The Lipkin–Meshkov–Glick model with 100 fermions: bounds from sums of squares

100 fermions occupy two 100-fold levels a distance 50 apart, in the multiplet of largest quasi-spin. They have the pair-scattering term −(S₊² + S₋²)/2 and a one-body mixing −5 S_x. On the 101 states of S = 50, with [S_x, S_y] = iS_z,
H = −S_x² + S_y² − 5 S_x + 50 S_z.
Bound the lowest eigenvalue E.

Bounds are rounded outwards (lower ones down, upper ones up). Gaps and percentages come from the printed numbers, unless stated otherwise.

A coherent state along the unit vector n has ⟨S_x²⟩ = 2475 n_x² + 25, so ⟨H⟩ = −2475 n_x² + 2475 n_y² − 250 n_x + 2500 n_z. At n = (√0.7696, 0, −0.48), E ≤ −3324.07. At the unrounded minimum the curvatures of ⟨H⟩/S are 82.11 and 203.7, so harmonic fluctuations would lower its −3324.092 by (√203.7 − √82.11)²/4, to −3330.880 (uncertified). With m the projection on the unrounded best n, the states m = 49 and 48 lie 143 and 283 above m = 50, and |⟨50|H|48⟩| ≈ 43.2. Mixing m ≥ 48 gives E ≤ −3330.535, m ≥ 46 gives E ≤ −3331.007, m ≥ 42 gives E ≤ −3331.050 and m ≥ 34 gives E ≤ −3331.051.

Berezin–Lieb. H is an integral over coherent-state projectors, which resolve the identity, of a function found by S_x → 51 n_x and S_x² → 51·51.5 n_x² − 25.5. So E is at least that function's minimum on the sphere. The function is −2626.5 n_x² + 2626.5 n_y² − 255 n_x + 2550 n_z. Adding 2770.9575 (n² − 1) and completing squares, E ≥ −2770.9575 − 127.5²/144.4575 − 1275²/2770.9575 ≥ −3470.16.

Real squares. Adding 1.056 times the Casimir S_x² + S_y² + S_z² = 2550 gives H + 2692.8 = 0.056 S_x² + 2.056 S_y² + 1.056 S_z² − 5 S_x + 50 S_z. Completing each square, E ≥ −2692.8 − 2.5²/0.056 − 25²/1.056 ≥ −3396.27. Equality would need the sharp values S_x ≈ 44.6, S_y = 0 and S_z ≈ −23.7, against ΔS_y ΔS_z ≥ |⟨S_x⟩|/2 ≈ 22.3.

Complex squares are positive too, and bring in the commutators:
A = 0.0404 S_x − 0.03 iS_y − 1.7755, A†A = 0.00163216 S_x² + 0.0009 S_y² − 0.1434604 S_x + 0.001212 S_z + 3.15240025,
B = 1.0404 S_z − 1.449 iS_y + 24.985, B†B = 2.099601 S_y² + 1.08243216 S_z² − 1.5075396 S_x + 51.988788 S_z + 624.250225.
With 1.0404 times the Casimir,
H + 2653.02 = 0.0404 S_x² + 2.0404 S_y² + 1.0404 S_z² − 5 S_x + 50 S_z = A†A/0.0404 + B†B/1.0404 + r S_y² − 1.7755²/0.0404 − 24.985²/1.0404,
where r = 2.0404 − 0.03²/0.0404 − 1.449²/1.0404 ≈ 5.2×10⁻⁵ > 0. So E ≥ −2653.02 − 1.7755²/0.0404 − 24.985²/1.0404 ≥ −3331.0596.

Diagonalization gives E ≤ −3331.05138, which is about 6.96 below the best coherent state's −3324.092. Gaps are shares of that 6.96. The harmonic estimate is too high by 2.5%. The best sums of squares of polynomials of degree d in the spin give these bounds, beside the (uncertified) moments of their dual solutions. Each row has its own certificate, which isn't printed, so d = 1 can beat the rounded squares above.
d | operators | E ≥ | gap | ⟨S_x²⟩ | ⟨S_y²⟩ | ⟨S_z²⟩ | ⟨S_x⟩ | ⟨S_z⟩ | time
1 | 4 | −3331.05750 | 0.088% | 1927.25 | 15.73 | 607.02 | 43.80 | −24.01 | 20 ms
2 | 9 | −3331.05139 | 0.00014% | 1927.28 | 15.74 | 606.99 | 43.79 | −24.01 | 60 ms
exact | – | −3331.05139 | – | 1927.28 | 15.74 | 606.99 | 43.79 | −24.01 | –

For other spins, with the linear terms multiplied by S/50, the energy, that scale and each method's gap are below. The row S = 50 uses the figures above, and the others unrounded ones.
S | E ≤ | scale | Berezin–Lieb | real squares | d = 1 | d = 2
25/2 | −206.05 | 1.88 | 1903% | 856% | 92% | 0.16%
25 | −829.77 | 3.57 | 1970% | 911% | 0.11% | ≤0.01%
50 | −3331.05 | 6.96 | 1999% | 937% | 0.088% | 0.00014%
100 | −13348.77 | 13.8 | 2012% | 950% | 0.051% | ≤0.01%